A contact force in a linear potential

(a) A particle on the line has H = −d²/dx² − 4δ(x) + V with V = |x|/2 (ħ²/2m = 1). Enclose its lowest energy E₀.
(b) As in (a), with V = 9|x|.

Bounds are rounded outwards (lower ones down, upper ones up). Gaps and percentages come from the rounded numbers as printed.

(a) The ground state is even, so work on x > 0. The energy is ∫(ψ′² + Vψ²) − 2ψ(0)². Completing the square with any W gives ∫((ψ′ + Wψ)² + Uψ²), with U = V + W′ − W², plus a boundary term. The boundary term is (W(0) − 2)ψ(0)², so W(0) = 2 gives E₀ ≥ inf U.

For W = 2, U = x/2 − 4, and
  U + 4 = x/2 ≥ 0
so E₀ ≥ −4.

With W = 2 + ax/(x + 2), inf U is largest near a = 0.249. For W = 2 + x/(4(x + 2)), U = x/2 + 1/(2(x + 2)²) − (9x + 16)²/(16(x + 2)²), and
  (x + 2)²(U + 4481/1152) = x³/2 + 953x²/1152 − 127x/288 + 17/288 = (x − 1/4)²(x/2 + 17/18) + 17x²/128 ≥ 0
so E₀ ≥ −4481/1152 > −3.8898.

With W = 2 + ax/(x + 5), inf U is largest near a = 0.618. For W = 2 + 3x/(5(x + 5)), U = x/2 + 3/(x + 5)² − (13x + 50)²/(25(x + 5)²), and
  (x + 5)²(U + 1553/400) = x³/2 + 849x²/400 − 27x/40 + 1/16 = (729/400)(x − 5/27)² + x³/2 + 3x²/10 ≥ 0
so E₀ ≥ −1553/400 = −3.8825.

Upper bound. In this form of the energy a trial state needs no condition at 0. Take ψ = (1 + x/3)φ with φ = e^(−7x/3), so that ψ′/φ = −7x/9 − 2. Averaging over the normalized φ², ⟨xⁿ⁺¹⟩/⟨xⁿ⟩ = 3(n + 1)/14, so ⟨x⟩ = 3/14, ⟨x²⟩ = 9/98 and ⟨x³⟩ = 81/1372. Then
  norm = ⟨x²/9 + 2x/3 + 1⟩ = 1/98 + 1/7 + 1 = 113/98
  kinetic = ⟨49x²/81 + 28x/9 + 4⟩ = 1/18 + 2/3 + 4 = 85/18
  potential = ⟨x³/18 + x²/3 + x/2⟩ = 9/2744 + 3/98 + 3/28 = 387/2744
Also ψ(0)²/∫φ² = 14/3, so E₀ ≤ (85/18 + 387/2744 − 28/3)/(113/98) < −3.8767.

So −3.8825 ≤ E₀ ≤ −3.8767, a gap of 4.7% of the height above the sum of min V and the bare contact level (0.123). Numerically (uncertified) E₀ ≈ −3.87682. On the same scale the lower bounds −4.0000, −3.8898 and −3.8825 miss it by 100%, 11% and 4.6%, and the upper by 0.098%.

(b) The boundary term is (W(0) − 2)ψ(0)², so W(0) = 2 gives E₀ ≥ inf U.

For W = 2, U = 9x − 4, and
  U + 4 = 9x ≥ 0
so E₀ ≥ −4.

With W = 2 + ax/(x + 2), inf U is largest near a = 3.87. For W = 2 + 19x/(5(x + 2)), U = 9x + 38/(5(x + 2)²) − (29x + 20)²/(25(x + 2)²), and
  (x + 2)²(U + 107/50) = 9x³ + 9x²/2 − 46x/25 + 4/25 = (x − 3/20)²(9x + 64/9) + 4x²/45 + 109x/1200 ≥ 0
so E₀ ≥ −107/50 = −2.14.

Upper bound. Take ψ = (1 + 7x/4)φ with φ = e^(−15x/4), so that ψ′/φ = −105x/16 − 2. Averaging over the normalized φ², ⟨xⁿ⁺¹⟩/⟨xⁿ⟩ = 2(n + 1)/15, so ⟨x⟩ = 2/15, ⟨x²⟩ = 8/225 and ⟨x³⟩ = 16/1125. Then
  norm = ⟨49x²/16 + 7x/2 + 1⟩ = 49/450 + 7/15 + 1 = 709/450
  kinetic = ⟨11025x²/256 + 105x/4 + 4⟩ = 49/32 + 7/2 + 4 = 289/32
  potential = ⟨441x³/16 + 63x²/2 + 9x⟩ = 49/125 + 28/25 + 6/5 = 339/125
Also ψ(0)²/∫φ² = 15/2, so E₀ ≤ (289/32 + 339/125 − 15)/(709/450) < −2.067.

So −2.140 ≤ E₀ ≤ −2.067, a gap of 3.8% of the height above the sum of min V and the bare contact level (1.93). Numerically (uncertified) E₀ ≈ −2.0734. On the same scale the lower bounds −4.000 and −2.140 miss it by 100% and 3.5%, and the upper by 0.33%.